Choosing N-representability conditions beyond P, Q and G: 6 electrons in 6 orbitals of the molecule CH₆N₂ (SMILES NCN) with its N3–H8 and N3–H9 bonds stretched to 1.60 Å

The molecule CH₆N₂ (SMILES NCN, with its heavy atoms numbered from the left), with its N3–H8 and N3–H9 bonds stretched from 1.01 to 1.60 Å. Bond lengths in Å: C–N3 1.46; C–H6 1.10. We keep 6 electrons in 6 localized RHF/def2-SVP orbitals, and freeze the other 20. Filled in the mean field: 1 = σ(C–N3), 2 = σ(N3–H8), 3 = σ(C–H6). Empty: 4 = σ*(N3–H8), 5 = σ*(C–N3), 6 = σ*(C–H6).

H = Σ h_pq E_pq + ½ Σ (pq|rs)(E_pq E_rs − δ_qr E_ps), where E_pq = a_p†a_q + b_p†b_q, and a and b annihilate up and down electrons. Our bounds are for this finite model, defined by these rounded integrals, with h_pq = h_qp, (pq|rs) = (qp|rs) = (rs|pq) and all others zero. Repulsion integrals under 10 were replaced by their mean field. All energies are in millihartree.
h11 = −3265, h22 = −2353, h33 = −2624, h44 = −1986, h55 = −2165, h66 = −1762, h12 = −113, h13 = −125, h14 = −52, h15 = 74, h16 = −41, h24 = −380, h25 = 74, h35 = −108, h36 = −217, h45 = 47, h46 = −25, h56 = −90
(11|11) = 779, (11|22) = 428, (11|33) = 393, (11|44) = 429, (11|55) = 666, (11|66) = 402, (22|22) = 544, (22|33) = 236, (22|44) = 535, (22|55) = 383, (22|66) = 238, (33|33) = 704, (33|44) = 226, (33|55) = 432, (33|66) = 634, (44|44) = 565, (44|55) = 387, (44|66) = 229, (55|55) = 647, (55|66) = 445, (66|66) = 626
(12|12) = 29, (13|13) = 12, (14|14) = 26, (15|15) = 161, (16|16) = 13, (24|24) = 177, (25|25) = 16, (35|35) = 23, (36|36) = 153, (45|45) = 18, (56|56) = 26
(11|13) = 17, (11|15) = −69, (11|24) = 151, (11|25) = −26, (11|35) = 36, (11|36) = 88, (11|56) = 17, (22|12) = 35, (22|14) = 26, (22|15) = −86, (22|24) = 32, (22|35) = 18, (22|36) = 26, (22|56) = 11, (33|13) = 10, (33|15) = 85, (33|16) = 25, (33|23) = −10, (33|24) = 36, (33|25) = −20, (33|56) = 13, (44|12) = 25, (44|14) = 19, (44|15) = −99, (44|24) = 16, (44|35) = 18, (44|36) = 25, (44|56) = 11, (55|12) = −11, (55|13) = 11, (55|24) = 130, (55|25) = −23, (55|35) = 23, (55|36) = 108, (55|45) = 11, (66|15) = 89, (66|16) = 18, (66|24) = 39, (66|25) = −22
(12|14) = 25, (12|15) = −18, (12|25) = −11, (12|45) = −16, (13|16) = 10, (13|35) = 15, (13|36) = 10, (13|56) = 13, (14|25) = −13, (14|45) = −18, (15|24) = −59, (15|25) = −14, (15|36) = 37, (16|35) = 12, (16|56) = 16, (24|36) = 13, (24|45) = 11, (25|45) = 14, (35|56) = 20

How cheaply can we bound the energy E of the lowest singlet to within 0.5? The variational 2-RDM (two-electron reduced density matrix) lower bound, or bootstrap, is a semidefinite program. Its unknowns are the one- and two-body moments (expectation values), and it minimizes ⟨H⟩ under conditions that the true state meets. The moments that it finds, the minimizer, need not be those of any state. They can be taken real, and averaged over spin rotations. We start with the sum rules ⟨N⟩ = 6, ⟨E_pq N⟩ = 6⟨E_pq⟩ and ⟨S²⟩ = 0, and with ⟨O†O⟩ ≥ 0 for every O that removes two electrons (the P condition), adds two (Q) or moves one (G). At each step we try further conditions, going on to larger ones, up to a limit, if none gains much. We shortlist them by their results, and from that list keep the cheapest that meets the target, or else the cheapest that gains at least two thirds as much as the best.

For orbital 1, say, α1 = a1†a1, β1 = b1†b1, α1′ = 1 − α1, n1 = E11, m1 = 2 − n1, S1 is its spin, and z1, s1 and d1 project on zero, single and double occupation. A configuration lists the number of electrons in each orbital. The upper bound comes from a truncated configuration-interaction (CI) trial state, here multireference CISD (up to two electrons moved from 222000 or 202200), at −10385.52. Its main configurations, with their weights rounded down, are 222000 93.3%, 202200 4.8%, 220002 0.72%, 022020 0.54%, 112110 0.23%, 121011 0.08%. We build several such states with the help of full CI, which is affordable here, and pick one with a small error. Full CI also guides the search, by showing how much is left to gain. Numbers are computed in floating point unless they are called proved. Proved bounds are rounded outwards. Unproved energies and gains can be off by 1 in their last digit, as we round them so that they add up. Working uses the printed numbers, an expectation value given without working uses the unrounded moments, and a 0 may be a small number rounded.

Step 1. P, Q and G give −10388.95, which leaves a gap of 3.43. We show a few of the moments, rounded, in units of 10⁻⁴. We mostly pick ones that differ a lot from the trial state's, or that a test below depends on.
moment | meaning | trial state | minimizer
d4 | σ*(N3–H8) doubly occupied | 494 | 507
m1m3 | holes in σ(C–N3) times holes in σ(C–H6) | 9 | 86
m1n4 | holes in σ(C–N3) times electrons in σ*(N3–H8) | 49 | 134
m2n4 | holes in σ(N3–H8) times electrons in σ*(N3–H8) | 1995 | 2042
n4n5 | electrons in σ*(N3–H8) times electrons in σ*(C–N3) | 41 | 142
S1·S4 | spin correlation of σ(C–N3) and σ*(N3–H8) | 6 | 14
E41E52 | electrons from σ(C–N3) to σ*(N3–H8) and from σ(N3–H8) to σ*(C–N3) | −7 | 210
Against the trial state, the minimizer changes the terms of H that move no electrons by +4.3. Among the others, it saves most on moving two electrons from σ(C–N3) and σ(N3–H8) to σ*(N3–H8) and σ*(C–N3) (−2.2), then a pair from σ(C–N3) to σ*(C–N3) (−1.8), then a pair from σ(C–H6) to σ*(C–H6) (−1.0).
With K = n4 + n5 + n6 electrons excited, ⟨K(K − 1)⟩/⟨K⟩ would be 1 for double excitations alone. It is 1.05 in the trial state and 1.31 in the minimizer, whose excitations come in larger bunches.

Erdahl's T2 condition is ⟨O†O + OO†⟩ ≥ 0 for any sum O of products of a creator followed by two annihilators. The three-body terms cancel. The negative eigenvalues of the whole T2 matrix, over spin orbitals, add up to −3138 in those units, with most weight on products of the orbitals 5†24 (4%), 4†24 (4%), 4†15 (4%) and 5†15 (4%).

To find the numbered tests, we scan thousands of simple inequalities at the minimizer, and pick a few that it breaks, favouring short ones with a large estimated gain. For contrast, we sometimes add one that it meets.

(1) The spin of σ(C–N3) can couple to σ*(N3–H8) only while that holds one electron, and S1·S4 is −¾ in a singlet and ¼ in a triplet. So S1·S4 ≤ ¼ s4.
⟨¼ s4 − S1·S4⟩ = ¼(20) − 14 = −9, which is impossible. The trial state gives 1.1.

(2) An odd number of electrons in σ(C–N3), σ(N3–H8) and σ*(N3–H8) leaves a net spin. With Y = m1 + m2 − n4 − 1 and T = S1 + S2 + S4, Y + 2Tz is odd, so its square is at least 1, and averaging over rotations gives 3Y² + 4T² ≥ 3.
⟨Y²⟩ = ⟨1 − m1 − m2 + 3 n4 + 2 z1 + 2 z2 + 2 d4 + 2 m1m2 − 2 m1n4 − 2 m2n4⟩ = 10000 − 181 − 1033 + 3(1035) + 2(75) + 2(505) + 2(507) + 2(107) − 2(134) − 2(2042) = 9927
⟨T²⟩ = ⟨¾ s1 + ¾ s2 + ¾ s4 + 2 S1·S2 + 2 S1·S4 + 2 S2·S4⟩ = ¾(31) + ¾(24) + ¾(20) + 2(−18) + 2(14) + 2(−14) = 20.25
⟨3Y² + 4T² − 3⟩ = 3(9927) + 4(20.25) − 30000 = −138, which is impossible. The trial state gives 1.4.

T2′ extends T2 by letting each of its two squares add its own single annihilators, on any of the same orbitals, to O. Braces limit O to some orbitals. Three sets in braces give the orbitals for each of O's three factors. Doublet or quartet limits O to that spin. We can ask that a few orbitals have a positive reduced density matrix, with only the electron numbers and spins that the other orbitals can complete. Its higher moments are new unknowns, shared with any other condition on those orbitals.
A condition's cost is its number of Lagrange multipliers: one for an equation or inequality, and r(r + 1)/2 for each spin block with r rows, which makes 2034 for P, Q and G. Its least eigenvalue is that of its matrix at the current minimizer, in the moments' units, with a row for each distinct product of operators. Its gain is the rise in the bound when we add it and solve again. A density matrix has a row for each allowed state. Higher moments are chosen to make the least eigenvalue as large as possible, even where kept conditions share them.
To search for good orbitals for a type of condition, we estimate the gains of many choices, solve with up to three of the most promising, and list the best. Other candidates may just take the orbitals of a numbered test. In all we solve with 16 conditions, and list 6.
condition | cost | least eigenvalue | gain
(1) alone | 1 | – | 0.08
doublet T2 on {4,5}†{4}{1,2} | 36 | −20 | 0.31
T2′ on {1,4} | 81 | −18 | 0.08
T2 on {4,5,6}†{4}{1,2} | 99 | −21 | 0.34
density matrix of {1,2,4} | 105 | −1.3 | 0.48
quartet T2 on {1,2,4,5,6}†{1,5}{2,5} | 120 | −15 | 0.64
We keep the density matrix of {1,2,4}, and the gap falls to 2.95.

Step 2. The unit is now 10⁻⁵.
moment | meaning | trial state | minimizer
m1m3 | holes in σ(C–N3) times holes in σ(C–H6) | 93 | 810
m1n5 | holes in σ(C–N3) times electrons in σ*(C–N3) | 2710 | 3180
m3n4 | holes in σ(C–H6) times electrons in σ*(N3–H8) | 188 | 1035
m3n6 | holes in σ(C–H6) times electrons in σ*(C–H6) | 3189 | 3527
E41E52 | electrons from σ(C–N3) to σ*(N3–H8) and from σ(N3–H8) to σ*(C–N3) | −71 | 1386
⟨K(K − 1)⟩/⟨K⟩ is 1.33, against 1.05 in the trial state.

The negative eigenvalues of T2 add up to −29478, led by 4†15 (3%), 5†15 (3%), 4†24 (3%) and 2†24 (3%).

(3) Let T = S1 + S3 + S5, the spin of σ(C–N3), σ(C–H6) and σ*(C–N3), and X = s1 − s3 − s5. If just 1 is singly occupied, X = 1 and a spin is left over, so T² ≥ ¾. Otherwise X ≤ 0. So T² ≥ ¾X.
⟨T² − ¾X⟩ = ⟨(3/2) s3 + (3/2) s5 + 2 S1·S3 + 2 S1·S5 + 2 S3·S5⟩ = (3/2)(81) + (3/2)(236) + 2(−72) + 2(−190) + 2(36) = 23.5, so it holds. The trial state gives 295.

(4) This tests the amplitude for moving two electrons from σ(C–H6) and σ*(C–N3) to σ(C–N3) and σ*(C–H6) with the T2 operators u = a1†a3a6, v = b3†b1a6 and w = b5†a6b6, writing (u,v) for ⟨u†v + vu†⟩.
(u,u) = ⟨α1′α3α6 + α1α3′α6′⟩ = ⟨½ m3 − ¼ m1m3 + ¼ m1n6 − ¼ m3n6 − ⅓ S1·S3 − ⅓ S1·S6 + ⅓ S3·S6⟩ = ½(1851) − ¼(810) + ¼(731) − ¼(3527) − ⅓(−72) − ⅓(79) + ⅓(−62) = 1
(v,v) = ⟨β1β3′α6 + β1′β3α6′⟩ = ⟨½ m1 − ¼ m1m3 − ¼ m1n6 + ¼ m3n6 − ⅓ S1·S3 − ⅓ S1·S6 + ⅓ S3·S6⟩ = ½(1775) − ¼(810) − ¼(731) + ¼(3527) − ⅓(−72) − ⅓(79) + ⅓(−62) = 1361
(w,w) = ⟨β5′α6β6 + β5α6′β6′⟩ = ⟨½ n5 + d6 − ½ n5n6⟩ = ½(1758) + 829 − ½(718) = 1349
(u,v) = ⟨a3†b3†b1a1⟩ = ⟨½ E31²⟩ = ½(456) = 228
(u,w) = ⟨−a1†b6†b5a3⟩ = ⟨−⅓ E13E65 − ⅙ E63E15⟩ = −⅓(−1146) − ⅙(721) ≈ 262
(v,w) = ⟨−b3†b6†b5b1⟩ = ⟨−⅙ E31E65 + ⅙ E61E35⟩ = −⅙(−159) + ⅙(−116) ≈ 7.2
For O = 8u − v − w, (O,O) = 64(1) + 1361 + 1349 − 16(228) − 16(262) + 2(7.2) ≈ −5052, which is impossible. The trial state gives 1004. Mixing in 5052/6056 ≈ 83% of the trial state would repair it, so alone it can close at most that much of the gap.

T1 is like T2, but for products of three annihilators.
(5) This tests the amplitude for moving two electrons from σ(C–H6) and σ*(C–N3) to σ(C–N3) and σ*(C–H6) with the T1 operators u = a1b1a5, v = b1a3a6 and w = a3b3a5.
(u,u) = ⟨α1β1α5 + α1′β1′α5′⟩ = ⟨½ n5 + z1 − ½ m1n5⟩ = ½(1758) + 710 − ½(3180) = −1, which is already impossible
(v,v) = ⟨β1α3α6 + β1′α3′α6′⟩ = ⟨½ n6 + ¼ m1m3 − ¼ m1n6 − ¼ m3n6 − ⅓ S1·S3 − ⅓ S1·S6 + ⅓ S3·S6⟩ = ½(1826) + ¼(810) − ¼(731) − ¼(3527) − ⅓(−72) − ⅓(79) + ⅓(−62) = 28
(w,w) = ⟨α3β3α5 + α3′β3′α5′⟩ = ⟨½ n5 + z3 − ½ m3n5⟩ = ½(1758) + 885 − ½(815) = 1356.5
(u,v) = ⟨−a3†a6†a5a1⟩ = ⟨−⅙ E31E65 + ⅙ E61E35⟩ = −⅙(−159) + ⅙(−116) ≈ 7.2
(u,w) = ⟨a3†b3†b1a1⟩ = ⟨½ E31²⟩ = ½(456) = 228
(v,w) = ⟨−a6†b1†b3a5⟩ = ⟨−⅓ E13E65 − ⅙ E63E15⟩ = −⅓(−1146) − ⅙(721) ≈ 262
For O = 4u + 4v − w, (O,O) = 16(−1) + 16(28) + 1356.5 + 32(7.2) − 8(228) − 8(262) ≈ −1901, which is impossible. The trial state gives 703.

We solve with 17 conditions, and list 8.
condition | cost | least eigenvalue | gain
(4) alone | 1 | – | 0.39
(4) with any coefficients | 6 | −83 | 0.41
(5) with any coefficients | 6 | −65 | 0.30
quartet T2 on {2,5}†{1,5}{4,5} | 21 | −68 | 0.22
T2 on {5}†{5}{1,2,4} | 27 | −26 | 0.02
doublet T2 on {4,5}†{5}{1,2} | 36 | −103 | 0.11
T2′ on {2,5} | 81 | −100 | 0.04
density matrix of {1,3,6} | 105 | −12 | 0.49
We keep (4) alone, and the gap falls to 2.56.

Step 3. The unit is now 10⁻⁴.
moment | meaning | trial state | minimizer
d5 | σ*(C–N3) doubly occupied | 62 | 75
m3n4 | holes in σ(C–H6) times electrons in σ*(N3–H8) | 19 | 99
n4n6 | electrons in σ*(N3–H8) times electrons in σ*(C–H6) | 19 | 93
E21E54 | electrons from σ(C–N3) to σ(N3–H8) and from σ*(N3–H8) to σ*(C–N3) | 242 | 319
E41E52 | electrons from σ(C–N3) to σ*(N3–H8) and from σ(N3–H8) to σ*(C–N3) | −7 | 132
⟨K(K − 1)⟩/⟨K⟩ is 1.30, against 1.05 in the trial state.

The negative eigenvalues of T1 add up to −596, led by 145 (9%), 245 (8%), 125 (8%) and 124 (8%). Those of T2 add up to −2758, led by 4†24 (3%), 5†15 (3%), 2†24 (3%) and 2†15 (3%).

(6) This tests the amplitude for moving two electrons from σ(C–N3) and σ*(N3–H8) to σ(N3–H8) and σ*(C–N3) with the T2 operators u = b5†a1a5, v = b5†a2a4 and w = b4†a2a5.
(u,u) = ⟨α1α5β5′ + α1′α5′β5⟩ = ⟨½ n5 − d5 + ⅔ S1·S5⟩ = 0
(v,v) = ⟨α2α4β5′ + α2′α4′β5⟩ = ⟨½ n4 − ¼ m2n4 + ¼ m2n5 − ¼ n4n5 + ⅓ S2·S4 + ⅓ S2·S5 + ⅓ S4·S5⟩ = 8
(w,w) = ⟨α2β4′α5 + α2′β4α5′⟩ = ⟨½ n5 + ¼ m2n4 − ¼ m2n5 − ¼ n4n5 + ⅓ S2·S4 + ⅓ S2·S5 + ⅓ S4·S5⟩ = 546
(u,v) = ⟨a1†a5†a4a2⟩ = ⟨⅙ E12E54 − ⅙ E52E14⟩ = 1
(u,w) = ⟨−a2†b5†b4a1⟩ = ⟨−⅓ E21E54 − ⅙ E51E24⟩ = −60
(v,w) = ⟨−a5†b5†b4a4⟩ = ⟨−½ E54²⟩ = −28
For O = 11u + 2v + w, (O,O) = 121(0) + 4(8) + 546 + 44(1) + 22(−60) + 4(−28) = −810, which is impossible. The trial state gives 373. So alone it can close at most 810/1183 ≈ 68% of the gap.

(7) W = S1·S5 − S2·S5 vanishes unless σ*(C–N3) has an unpaired electron. If only orbital 1 has one too, W ≥ −¾, and if only 2 has, W ≥ −¼. If both have, W is 0 in the quartet and ±½√3 in the doublets. So, rounding down, W ≥ −⅞ s5.
⟨⅞ s5 + S1·S5 − S2·S5⟩ = ⅞(25) + (−19) − 9 ≈ −6.1, which is impossible. The trial state gives 7.4.

We solve with 24 conditions, and list 11.
condition | cost | least eigenvalue | gain
(6) alone | 1 | – | 0.12
(6) with any coefficients | 6 | −6.8 | 0.14
density matrix of {2,5} | 15 | −2.8 | 0.02
quartet T2 on {2,5}†{1,5}{4,5} | 21 | −6.1 | 0.11
T2 on {3,4,5}†{5}{1,2} | 99 | −7.1 | 0.13
density matrix of {1,2,5} | 105 | −0.92 | 0.08
density matrix of {1,3,6} | 105 | −0.66 | 0.19
doublet T2 on {2,4}†{1,5}{2,5} | 105 | −14 | 0.21
(7) for every choice of orbitals | 120 | – | 0.02
T2 on {3,4,5}†{5}{1,2,6} | 216 | −9.8 | 0.27
T1 on {1,2,4,5} | 220 | −17 | 0.67
We keep T1 on {1,2,4,5}, and the gap falls to 1.89.

Step 4.
moment | meaning | trial state | minimizer
d5 | σ*(C–N3) doubly occupied | 62 | 69
m2m3 | holes in σ(N3–H8) times holes in σ(C–H6) | 19 | 76
m3n4 | holes in σ(C–H6) times electrons in σ*(N3–H8) | 19 | 81
E13E65 | electrons from σ(C–H6) to σ(C–N3) and from σ*(C–N3) to σ*(C–H6) | −78 | −109
E51E42 | electrons from σ(C–N3) to σ*(C–N3) and from σ(N3–H8) to σ*(N3–H8) | 839 | 951
Against the trial state, the minimizer changes the terms of H that move no electrons by +3.57. Among the others, it saves most on moving two electrons from σ(C–N3) and σ(N3–H8) to σ*(N3–H8) and σ*(C–N3) (−1.35), then a pair from σ(C–H6) to σ*(C–H6) (−0.97), then two electrons from σ(C–N3) and σ(C–H6) to σ*(C–N3) and σ*(C–H6) (−0.69).
⟨K(K − 1)⟩/⟨K⟩ is 1.22, against 1.05 in the trial state.

The negative eigenvalues of T1 add up to −487, led by 145 (10%), 356 (10%), 124 (8%) and 236 (8%). Those of T2 add up to −1977, led by 2†15 (3%), 1†36 (3%), 5†36 (3%) and 4†24 (3%).

(8) This tests the amplitude for moving two electrons from σ(C–H6) and σ*(C–N3) to σ(C–N3) and σ*(C–H6) with the T2 operators u = b5†a1a5, v = b4†a1a4, w = b5†a3a6 and x = b6†a3a5.
(u,u) = ⟨α1α5β5′ + α1′α5′β5⟩ = ⟨½ n5 − d5 + ⅔ S1·S5⟩ = 4
(v,v) = ⟨α1α4β4′ + α1′α4′β4⟩ = ⟨½ n4 − d4 + ⅔ S1·S4⟩ = 23
(w,w) = ⟨α3β5′α6 + α3′β5α6′⟩ = ⟨½ n6 + ¼ m3n5 − ¼ m3n6 − ¼ n5n6 + ⅓ S3·S5 + ⅓ S3·S6 + ⅓ S5·S6⟩ = 5
(x,x) = ⟨α3α5β6′ + α3′α5′β6⟩ = ⟨½ n5 − ¼ m3n5 + ¼ m3n6 − ¼ n5n6 + ⅓ S3·S5 + ⅓ S3·S6 + ⅓ S5·S6⟩ = 142
(u,v) = ⟨−a4†b5†b4a5⟩ = ⟨⅔ S4·S5⟩ = −10
(u,w) = ⟨a3†a6†a5a1⟩ = ⟨⅙ E31E65 − ⅙ E61E35⟩ = −1
(u,x) = ⟨−a1†b6†b5a3⟩ = ⟨−⅓ E13E65 − ⅙ E63E15⟩ = 25
(v,w) = 0
(v,x) = 0
(w,x) = ⟨−a6†b6†b5a5⟩ = ⟨−½ E65²⟩ = −20
For O = 6u + 3v − 2w − x, (O,O) = 36(4) + 9(23) + 4(5) + 142 + 36(−10) − 24(−1) − 12(25) − 12(0) − 6(0) + 4(−20) = −203, which is impossible. The trial state gives 44. So alone it can close at most 203/247 ≈ 82% of the gap.

We solve with 26 conditions, and list 12.
condition | cost | least eigenvalue | gain
(8) alone | 1 | – | 0.17
(8) with any coefficients | 10 | −5.0 | 0.18
T2′ on {1,3} | 81 | −2.7 | 0.01
density matrix of {1,3,6} | 105 | −0.70 | 0.22
T2 on {1,3}†{1,3}{5,6} | 172 | −11 | 0.20
T2 on {3,4,5}†{5}{1,2,6} | 216 | −2.9 | 0.06
T1 on {1,3,5,6} | 220 | −13 | 0.50
doublet T2 on {1,3,5}†{3,6}{3,5,6} | 300 | −9.2 | 0.13
quartet T2 on {2,3,5,6}†{1,5,6}{3,5,6} | 300 | −11 | 0.32
quartet T2 on {2,3,5,6}†{1,3,5}{3,5,6} | 300 | −11 | 0.32
density matrices of {1,3,5}, {1,3,6} and {3,5,6} | 315 | −0.84 | 0.37
T2′ on {1,3,6} | 606 | −8.7 | 0.14
We keep T1 on {1,3,5,6}, and the gap falls to 1.39.

Step 5. The unit is now 10⁻⁵.
moment | meaning | trial state | minimizer
m1n5 | holes in σ(C–N3) times electrons in σ*(C–N3) | 2710 | 2913
S2·S3 | spin correlation of σ(N3–H8) and σ(C–H6) | 0 | −74
S4·S6 | spin correlation of σ*(N3–H8) and σ*(C–H6) | −3 | −60
E31² | a pair from σ(C–N3) to σ(C–H6) | 214 | 346
E51E42 | electrons from σ(C–N3) to σ*(C–N3) and from σ(N3–H8) to σ*(N3–H8) | 8387 | 9309

The negative eigenvalues of T1 add up to −3066, led by 236 (9%), 145 (8%), 124 (8%) and 234 (8%). Those of T2 add up to −11578, led by 4†24 (4%), 5†24 (4%), 2†24 (3%) and 4†36 (3%).

(9) This tests the amplitude for moving a pair from σ(C–N3) to σ(N3–H8) with the T1 operators u = a1b1a5, v = a3b3a5 and w = a2b2a5.
(u,u) = ⟨α1β1α5 + α1′β1′α5′⟩ = ⟨½ n5 + z1 − ½ m1n5⟩ = ½(1712) + 632 − ½(2913) = 31.5
(v,v) = ⟨α3β3α5 + α3′β3′α5′⟩ = ⟨½ n5 + z3 − ½ m3n5⟩ = ½(1712) + 831 − ½(410) = 1482
(w,w) = ⟨α2β2α5 + α2′β2′α5′⟩ = ⟨½ n5 + z2 − ½ m2n5⟩ = ½(1712) + 4973 − ½(608) = 5525
(u,v) = ⟨a3†b3†b1a1⟩ = ⟨½ E31²⟩ = ½(346) = 173
(u,w) = ⟨a2†b2†b1a1⟩ = ⟨½ E21²⟩ = ½(733) = 366.5
(v,w) = ⟨a3†b3†b2a2⟩ = ⟨½ E32²⟩ = ½(−313) = −156.5
For O = 17u − 2v − w, (O,O) = 289(31.5) + 4(1482) + 5525 − 68(173) − 34(366.5) + 4(−156.5) = −4294.5, which is impossible. The trial state gives 3793. So alone it can close at most 4294.5/8087.5 ≈ 53% of the gap.

We solve with 29 conditions, and list 12. From a long list like this one we also drop some at random, but never the best of all.
condition | cost | least eigenvalue | gain
(9) alone | 1 | – | 0.04
(9) with any coefficients | 6 | −15 | 0.04
density matrix of {1,2,5} | 105 | −1.6 | 0.04
T2 on {2,3,4,6}†{1,5}{1,5} | 146 | −60 | 0.01
T2′ on {1,3,6} | 606 | −13 | 0.01
quartet T2 on {1,2,3,4,5,6}†{2,4,6}{3,4,6} | 666 | −77 | 0.04
density matrix of {1,2,4,5} | 860 | −1.3 | 0.39
T1 on {1,2,3,5,6} | 875 | −58 | 0.22
doublet T2 on {1,2,4,5}†{1,4,5}{1,2,4,5} | 1830 | −39 | 0.16
quartet T2 on {1,2,4,5}†{1,3,4,5,6}{2,3,4,5,6} | 1830 | −83 | 0.28
all of T1 | 2695 | −126 | 0.53
quartet T2 | 4095 | −121 | 0.49
The last addition has cut the gain of T2′ on {1,3,6} from 0.14 to 0.01. We keep the density matrix of {1,2,4,5}, and the gap falls to 1.00.

Step 6. The unit is now 10⁻⁴.
moment | meaning | trial state | minimizer
m2n6 | holes in σ(N3–H8) times electrons in σ*(C–H6) | 19 | 62
m3n4 | holes in σ(C–H6) times electrons in σ*(N3–H8) | 19 | 61
E64 | an electron from σ*(N3–H8) to σ*(C–H6) | 22 | 52
E63² | a pair from σ(C–H6) to σ*(C–H6) | −1737 | −1779
E51E42 | electrons from σ(C–N3) to σ*(C–N3) and from σ(N3–H8) to σ*(N3–H8) | 839 | 890

The negative eigenvalues of T1 add up to −308, led by 236 (10%), 356 (9%), 124 (8%) and 234 (8%). Those of T2 add up to −1155, led by 2†36 (4%), 4†36 (4%), 5†24 (4%) and 4†24 (4%).

(10) This tests the amplitude for moving an electron from σ*(N3–H8) to σ*(C–H6) with the T1 operators u = a2a3a6 and v = a2a3a4.
(u,u) = ⟨α2α3α6 + α2′α3′α6′⟩ = ⟨½ n6 + ¼ m2m3 − ¼ m2n6 − ¼ m3n6 + ⅓ S2·S3 + ⅓ S2·S6 + ⅓ S3·S6⟩ = ½(176) + ¼(59) − ¼(62) − ¼(336) + ⅓(−6) + ⅓(6) + ⅓(−6) = 1.25
(v,v) = ⟨α2α3α4 + α2′α3′α4′⟩ = ⟨½ n4 + ¼ m2m3 − ¼ m2n4 − ¼ m3n4 + ⅓ S2·S3 + ⅓ S2·S4 + ⅓ S3·S4⟩ = ½(1025) + ¼(59) − ¼(2006) − ¼(61) + ⅓(−6) + ⅓(−14) + ⅓(5) = 5.5
(u,v) = ⟨a6†a4 − a6†a4α2′ − a6†a4α3′⟩ = ⟨½ E64 − ⅙ E64m2 − ⅙ E64m3 − ⅙ E62E24 − ⅙ E63E34⟩ = ½(52) − ⅙(64) − ⅙(10) − ⅙(37) − ⅙(3) = 7
For O = 2u − v, (O,O) = 4(1.25) + 5.5 − 4(7) = −17.5, which is impossible. The trial state gives 7.8. So alone it can close at most 17.5/25.3 ≈ 69% of the gap.

We solve with 13 conditions, and list 8.
condition | cost | least eigenvalue | gain
(10) alone | 1 | – | 0.01
(10) with any coefficients | 3 | −4.1 | 0.01
quartet T2 on {1,3,5,6}†{1,4,5,6}{3,4,5,6} | 820 | −3.8 | 0.06
doublet T2 on {4,5,6}†{1,2,3}{4,5,6} | 1485 | −13 | 0.06
all of T1 | 2695 | −15 | 0.33
T2′ on {1,3,5,6} | 2928 | −4.2 | 0.12
T2′ on {1,2,3,4,5,6}†{2,3,4}{2,3,4,5,6} | 11076 | −28 | 0.24
doublet T2 on {1,2,3,4,5,6}†{2,5,6}{1,2,3,4,6} | 12246 | −19 | 0.33
We keep all of T1, and the gap falls to 0.67.

Step 7.
moment | meaning | trial state | minimizer
m1m3 | holes in σ(C–N3) times holes in σ(C–H6) | 9 | 31
m1n6 | holes in σ(C–N3) times electrons in σ*(C–H6) | 10 | 31
m3n4 | holes in σ(C–H6) times electrons in σ*(N3–H8) | 19 | 42
E63² | a pair from σ(C–H6) to σ*(C–H6) | −1737 | −1779
E51E42 | electrons from σ(C–N3) to σ*(C–N3) and from σ(N3–H8) to σ*(N3–H8) | 839 | 887
Against the trial state, the minimizer changes the terms of H that move no electrons by +1.70. Among the others, it saves most on moving a pair from σ(C–H6) to σ*(C–H6) (−0.64), then two electrons from σ(C–N3) and σ(N3–H8) to σ*(N3–H8) and σ*(C–N3) (−0.58), then a pair from σ(C–N3) to σ*(C–N3) (−0.56).

The negative eigenvalues of T2 add up to −116, led by 6†36 (13%), 4†24 (12%), 2†24 (10%) and 3†36 (6%).

We solve with 8 conditions, and list 6.
condition | cost | least eigenvalue | gain
density matrices of {1,3,5,6} and {2,4,5,6} | 1720 | −0.08 | 0.10
doublet T2 on {1,2,3,4,5,6}†{3,6}{3,4,5,6} | 2628 | −2.6 | 0.02
quartet T2 on {1,2,3,5,6}†{1,3,4,5,6}{2,3,4,5,6} | 2850 | −0.67 | 0.03
T2′ on {1,3,5,6} | 2928 | −3.0 | 0.02
doublet T2 on {1,2,3,4,5,6}†{2,5,6}{1,2,3,4,6} | 12246 | −4.6 | 0.10
T2′ on {1,2,4,5,6}†{2,3,5}{1,2,3,4,5,6} | 12708 | −5.0 | 0.14
We keep the density matrices of {1,3,5,6} and {2,4,5,6}, and the gap falls to 0.57.

We stop here, as the bound is within 0.3 of the exact energy.

These seven additions cost 5821, and fall short of the target. Leaving out each addition in turn would lose 0.00, 0.00, 0.00, 0.00, 0.21, 0.08 and 0.10. For comparison, P, Q and G would leave 0.87 with all of T1 at a cost of 2695, or 0.37 with all of T2′ at a cost of 30201.

For the conditions that we kept, the Lagrange multipliers write H as a constant plus terms with nonnegative expectation values (a sum-of-squares certificate, too long to print). Rounding them and the trial state, checking in exact arithmetic and rounding the result outwards proves −10386.10 ≤ E ≤ −10385.52.
Evaluating the certificate in the trial state shows where the remaining gap is, rounded so as to add up: 0.02 in P, 0.02 in Q, 0.30 in G, 0.12 in the density matrix of {1,2,4,5}, 0.02 in all of T1 and 0.09 in the density matrices of {1,3,5,6} and {2,4,5,6}. The other conditions have under 0.01 each. Full CI gives −10385.84, so 0.32 of the gap is the trial state's own error.